A sum of squares for a compass model on a graph of eight sites and nine bonds

Each site has a spin ½ with Pauli matrices X, Y, Z, and a string is a product of these. Enclose the lowest eigenvalue E₀ of
  (a) H = Z₁Z₂ + Y₁Y₃ + X₂X₄ + 4Z₃Z₄ + X₃X₅ + Y₄Y₆ + Z₅Z₆ + X₆X₇ + X₆X₈
  (b) H = X₁X₂ + 2Y₁Y₃ + Y₂Y₄ + 3X₃X₄ + Z₃Z₅ + Z₄Z₆ + 2Y₅Y₆ + X₆X₇ + X₆X₈

Bounds are rounded outwards (lower ones down, upper ones up). Unless stated otherwise, percentages come from the rounded numbers as printed.

(a) Giving each term its own lowest eigenvalue, E₀ ≥ −12. The aim is to write the energy as a constant plus squares A†A, whose means cannot be negative. H is unchanged by the site permutation (7 8). Average the ground state over the group that this generates, and write ≃ between operators that then have equal means. Then H ≃ Z₁Z₂ + Y₁Y₃ + X₂X₄ + 4Z₃Z₄ + X₃X₅ + Y₄Y₆ + Z₅Z₆ + 2X₆X₇. In A†A, two strings with real coefficients leave a cross term only if they commute, and a relative factor i reverses that. Take
  A₁ = 3 + 9Y₄Y₆ + iZ₁Y₂X₄ + 4iY₄Z₅X₆ − 8iY₄Z₆X₇
    A₁†A₁ = 171 + 54Y₄Y₆ + 18Z₁Y₂Z₄Y₆ + 72Z₅Z₆ + 144X₆X₇
  A₂ = 7 + 9Z₃Z₄ + iZ₁Y₂X₄ − 2iY₁X₃Z₄ + 2iY₃Z₄X₅
    A₂†A₂ = 139 + 126Z₃Z₄ − 18Z₁Y₂Z₃Y₄ + 36Y₁Y₃ + 36X₃X₅ + 4X₁Y₂X₃Y₄
  A₃ = 4 + 3Z₁Z₂ + 3X₂X₄ − 2iX₂Z₃Y₄ + iX₂Z₄Y₆
    A₃†A₃ = 39 + 24Z₁Z₂ + 24X₂X₄ + 12Z₁Y₂Z₃Y₄ − 6Z₁Y₂Z₄Y₆ + 12Z₃Z₄ + 6Y₄Y₆
Let W = A₁†A₁ + 2A₂†A₂ + 3A₃†A₃, and compare it with the energy term by term:
operator | coefficient in W | in 72H
Z₁Z₂ | 3·24 = 72 | 72
Y₁Y₃ | 2·36 = 72 | 72
X₂X₄ | 3·24 = 72 | 72
Z₃Z₄ | 2·126 + 3·12 = 288 | 288
X₃X₅ | 2·36 = 72 | 72
Y₄Y₆ | 54 + 3·6 = 72 | 72
Z₅Z₆ | 72 | 72
X₆X₇ | 144 | 144
Z₁Y₂Z₄Y₆ | 18 + 3·(−6) = 0 | 0
Z₁Y₂Z₃Y₄ | 2·(−18) + 3·12 = 0 | 0
X₁Y₂X₃Y₄ | 2·4 = 8 | 0
1 | 171 + 2·139 + 3·39 = 566 | 0
So 72H ≃ W − 566 − 8X₁Y₂X₃Y₄. As ⟨W⟩ ≥ 0 and no string's mean exceeds 1 in size, E₀ ≥ (−566 − 8)/72 = −287/36 ≥ −7.9723.

For an upper bound, start from the uniform mixture with Z₁Z₂ = Z₃Z₄ = X₆X₇ = X₆X₈ = −1. With c = cos θ and s = sin θ, U = exp(iθG/2) has U†PU = cP + i·sPG if P anticommutes with G. Apply U in turn for
  G = Z₅Y₆X₇, c₁ = 15/17, s₁ = 8/17
  G = Y₃Z₄X₅, c₂ = 40/41, s₂ = −9/41
  G = Z₁Y₂X₄, c₃ = 40/41, s₃ = −9/41
  G = Y₁X₃Z₄, c₄ = 40/41, s₄ = 9/41
Only products of the fixed strings have nonzero means in the starting state, so ⟨Z₁Z₂⟩ = −c₃c₄ = −1600/1681, ⟨Y₁Y₃⟩ = −c₂c₃s₄ = −14400/68921, ⟨X₂X₄⟩ = s₃c₄ = −360/1681, ⟨Z₃Z₄⟩ = −c₂c₃c₄ = −64000/68921, ⟨X₃X₅⟩ = s₂ = −9/41, ⟨Y₄Y₆⟩ = 0, ⟨Z₅Z₆⟩ = −s₁c₂ = −320/697, ⟨X₆X₇⟩ = ⟨X₆X₈⟩ = −c₁ = −15/17. This gives ⟨H⟩ = −1600/1681 − 14400/68921 − 360/1681 + 4·(−64000/68921) − 9/41 − 320/697 − 15/17 − 15/17 ≤ −7.5326.

Hence −7.9723 ≤ E₀ ≤ −7.5326, a gap of 5.8% of the trial energy's depth below the spectrum's mean (at 0). Numerically (uncertified) E₀ ≈ −7.8816, so the upper bound has 79% of the slack. Of the unrounded lower bound's slack in the ground state, in shares rounded to add up, the squares in turn hold 29%, 56%, 15%, and the leftover terms 0%.

(b) Term by term, E₀ ≥ −13. Average as before. Then H ≃ X₁X₂ + 2Y₁Y₃ + Y₂Y₄ + 3X₃X₄ + Z₃Z₅ + Z₄Z₆ + 2Y₅Y₆ + 2X₆X₇. Take
  A₁ = 1 + 3Z₄Z₆ − 2iZ₄Y₅X₆ + 2iZ₄Y₆X₇
    A₁†A₁ = 18 + 6Z₄Z₆ + 12Y₅Y₆ + 12X₆X₇
  A₂ = 3 + 2X₁X₂ + 2Y₂Y₄
    A₂² = 17 + 12X₁X₂ + 12Y₂Y₄
  A₃ = 4 + 2Y₁Y₃ + 3X₃X₄ + Z₃Z₅
    A₃² = 30 + 16Y₁Y₃ + 24X₃X₄ + 8Z₃Z₅
Let W = 4A₁†A₁ + 2A₂² + 3A₃²:
operator | in W | in 24H
X₁X₂ | 2·12 = 24 | 24
Y₁Y₃ | 3·16 = 48 | 48
Y₂Y₄ | 2·12 = 24 | 24
X₃X₄ | 3·24 = 72 | 72
Z₃Z₅ | 3·8 = 24 | 24
Z₄Z₆ | 4·6 = 24 | 24
Y₅Y₆ | 4·12 = 48 | 48
X₆X₇ | 4·12 = 48 | 48
1 | 4·18 + 2·17 + 3·30 = 196 | 0
So 24H ≃ W − 196. As ⟨W⟩ ≥ 0, E₀ ≥ −49/6 ≥ −8.1667.

For an upper bound, take these blocks side by side (unnormalized, with Z = 1 on ↑):
  |↑↑↑⟩ − 4|↑↑↓⟩ + 5|↑↓↑⟩ + |↑↓↓⟩ − |↓↑↑⟩ − 4|↓↑↓⟩ + 5|↓↓↑⟩ − |↓↓↓⟩ on sites 1, 3 and 4, with ⟨X₁⟩ = 39/43, ⟨Z₃⟩ = −9/43, ⟨Y₄⟩ = 0, ⟨Z₄⟩ = 9/43, ⟨Y₁Y₃⟩ = −18/43, ⟨X₃X₄⟩ = −38/43
  |↑⟩ − |↓⟩ on site 2, with ⟨X₂⟩ = −1, ⟨Y₂⟩ = 0
  3|↑↑↑⟩ + 3|↑↑↓⟩ − 3|↑↓↑⟩ − 3|↑↓↓⟩ + |↓↑↑⟩ + |↓↑↓⟩ + |↓↓↑⟩ + |↓↓↓⟩ on sites 5, 6 and 8, with ⟨Z₅⟩ = 4/5, ⟨X₆⟩ = ⟨X₆X₈⟩ = −4/5, ⟨Z₆⟩ = 0, ⟨Y₅Y₆⟩ = −3/5
  |↑⟩ + |↓⟩ on site 7, with ⟨X₇⟩ = 1
A term's mean is the product of its parts' means in the blocks. This gives ⟨H⟩ = (39/43)·(−1) + 2·(−18/43) + 3·(−38/43) + (−9/43)·(4/5) + 2·(−3/5) − 4/5 − 4/5 = −1583/215 ≤ −7.3627.

Hence −8.1667 ≤ E₀ ≤ −7.3627, a gap of 11% of the trial energy's depth below the spectrum's mean (at 0). Numerically E₀ ≈ −8.1062, so the upper bound has 92% of the slack. The squares hold 19%, 55%, 26%.